Thermal magnetization of the spin-½ anisotropic XY ferromagnet in a field on the chain at T = 4

The infinite chain has a site at each integer. Bonds join sites that differ by 1. Each site has Pauli matrices X, Y, Z, and H is the sum of −2 XᵢXⱼ − YᵢYⱼ over bonds and −3 Zᵢ over sites. Bound ⟨Z₁⟩, where spin 1 is on the site at 0, in any equilibrium state at temperature T = 4 that has all of H's symmetries.

Bounds are rounded outwards (lower ones down, upper ones up), unless marked "about". Gaps come from the printed numbers.

In equilibrium no local operator a can lower the free energy, which gives the energy–entropy balance ⟨a†[H,a]⟩/T ≥ ⟨a†a⟩ ln(⟨a†a⟩/⟨aa†⟩). The right side is convex, and so at least its tangent (1 + t)⟨a†a⟩ − c⟨aa†⟩ whenever c ≥ eᵗ.

Let spins 2, 3 and 4 be those at positions 1, −1 and 2. Then [H, X₁] = 2iZ₁Y₂ + 2iZ₁Y₃ − 6iY₁ and [H, Z₁] = 4iY₁X₂ + 4iY₁X₃ − 2iX₁Y₂ − 2iX₁Y₃, and so on. Symmetry, with complex conjugation, reduces the averages needed below to m₁ = ⟨Z₁⟩, m₂ = ⟨Z₁Z₂⟩, m₃ = ⟨Y₁Y₂⟩, m₄ = ⟨Z₁Y₂Y₃⟩, m₅ = ⟨Z₁X₂X₃⟩, m₆ = ⟨X₁X₂⟩, m₇ = ⟨Y₂Y₃⟩, m₈ = ⟨Y₁Y₂Z₃⟩, m₉ = ⟨X₂X₃⟩ and m₁₀ = ⟨X₁X₂Z₃⟩. Each inequality is scaled to whole numbers.

For a lower bound:
a = Z₂ + X₁X₂ + Z₁ has ⟨a†a⟩ = 3 + 2m₂, ⟨aa†⟩ = 3 + 2m₂ and ⟨a†[H,a]⟩ = 8m₁ + 16m₃ − 4m₄ − 8m₅, and with t = 0, c = 1 gives 2m₁ + 4m₃ − m₄ − 2m₅ ≥ 0.
a = Z₂ + X₁X₂ + Y₁Y₂ + Z₁Z₂ has ⟨a†a⟩ = 4 + 2m₁ − 2m₂ − 2m₃ − 2m₆, ⟨aa†⟩ = 4 + 2m₁ − 2m₂ − 2m₃ − 2m₆ and ⟨a†[H,a]⟩ = 12m₃ − 4m₄ − 8m₅ + 24m₆ − 8m₇ + 4m₈ − 16m₉ + 8m₁₀, and with t = 0, c = 1 gives 3m₃ − m₄ − 2m₅ + 6m₆ − 2m₇ + m₈ − 4m₉ + 2m₁₀ ≥ 0.
a = X₂ + iY₂ + X₁ + Z₁X₂ has ⟨a†a⟩ = 4 − 2m₂ + 2m₆, ⟨aa†⟩ = 4 + 4m₁ + 2m₂ + 2m₆ and ⟨a†[H,a]⟩ = −12 + 12m₁ + 8m₂ + 8m₃ + 4m₄ + 4m₆ + 4m₈, and with t = −1/8, c = 23/26 gives −154 + 340m₁ + 287m₂ + 104m₃ + 52m₄ + 53m₆ + 52m₈ ≥ 0.
a = X₂ + iY₂ + X₁Z₂ + iY₁Z₂ has ⟨a†a⟩ = 4 − 4m₁ + 2m₃ + 2m₆, ⟨aa†⟩ = 4 + 4m₁ − 2m₃ − 2m₆ and ⟨a†[H,a]⟩ = −12 + 12m₁ + 12m₆ + 4m₇ − 4m₈ + 8m₉ − 8m₁₀, and with t = 1/4, c = 9/7 gives −40 + 184m₁ − 71m₃ − 29m₆ + 14m₇ − 14m₈ + 28m₉ − 28m₁₀ ≥ 0.
a = X₂ + iY₂ + X₁ + iY₁ has ⟨a†a⟩ = 4 − 4m₁ + 2m₃ + 2m₆, ⟨aa†⟩ = 4 + 4m₁ + 2m₃ + 2m₆ and ⟨a†[H,a]⟩ = −24 + 36m₁ − 12m₂ − 4m₃ + 4m₄ + 8m₅ + 4m₆, and with t = −1/4, c = 11/14 gives −82 + 212m₁ − 42m₂ − 13m₃ + 14m₄ + 28m₅ + 15m₆ ≥ 0.
Added with weights 58, 35, 1, 5, 7, these make −928 + 2860m₁ − 7m₂ − 5m₃ + 57m₄ + 10m₅ + 223m₆ + 17m₈ − 70m₁₀ ≥ 0. As no m exceeds 1 in size, m₁ ≥ 49/260, about 0.188.

For an upper bound:
a = X₂ − iY₂ + X₁ − iY₁ has ⟨a†a⟩ = 4 + 4m₁ + 2m₃ + 2m₆, ⟨aa†⟩ = 4 − 4m₁ + 2m₃ + 2m₆ and ⟨a†[H,a]⟩ = 24 + 12m₁ − 12m₂ + 20m₃ − 4m₄ − 8m₅ + 28m₆, and with t = 3/2, c = 9/2 gives 14 − 25m₁ − 3m₂ + 9m₃ − m₄ − 2m₅ + 11m₆ ≥ 0.
a = X₂ − iY₂ − X₁ + iY₁ has ⟨a†a⟩ = 4 + 4m₁ − 2m₃ − 2m₆, ⟨aa†⟩ = 4 − 4m₁ − 2m₃ − 2m₆ and ⟨a†[H,a]⟩ = 24 + 36m₁ + 12m₂ − 4m₃ + 4m₄ + 8m₅ + 4m₆, and with t = 2, c = 15/2 gives 24 − 33m₁ + 3m₂ − 10m₃ + m₄ + 2m₅ − 8m₆ ≥ 0.
Added with weights 1, 1, these make 38 − 58m₁ − m₃ + 3m₆ ≥ 0. As no m exceeds 1 in size, m₁ ≤ 21/29, about 0.724.

Imposing this for every a on k connected sites, at 12 equally spaced t up to ±2.2, with stationarity and positive density matrices on k + 1 sites, is a semidefinite program. Gaps are relative to a 14-site cluster's uncertified 0.54.
k | shapes of k sites | unknown averages | m₁ ≥ | m₁ ≤ | gap | time
1 | 1 | 4 | 0.036 | 0.711 | 125% | 0.3 s
2 | 1 | 12 | 0.393 | 0.648 | 47% | 0.1 s
3 | 1 | 37 | 0.453 | 0.612 | 29% | 1 s
4 | 1 | 123 | 0.482 | 0.588 | 20% | 50 s

At k = 3, the range is [−0.975, 0.975] without the balance inequalities, [0.453, 0.820] with only the negative t, [0.335, 0.612] with only the positive t, and [0.440, 0.621] with four t up to ±1.8. Leaving out stationarity gives [0.447, 0.615]. At other temperatures, with the t spaced to suit, it is [0.171, 0.193] at T = 16, [0.302, 0.371] at T = 8, [0.557, 0.797] at T = 2 and [0.620, 0.904] at T = 1.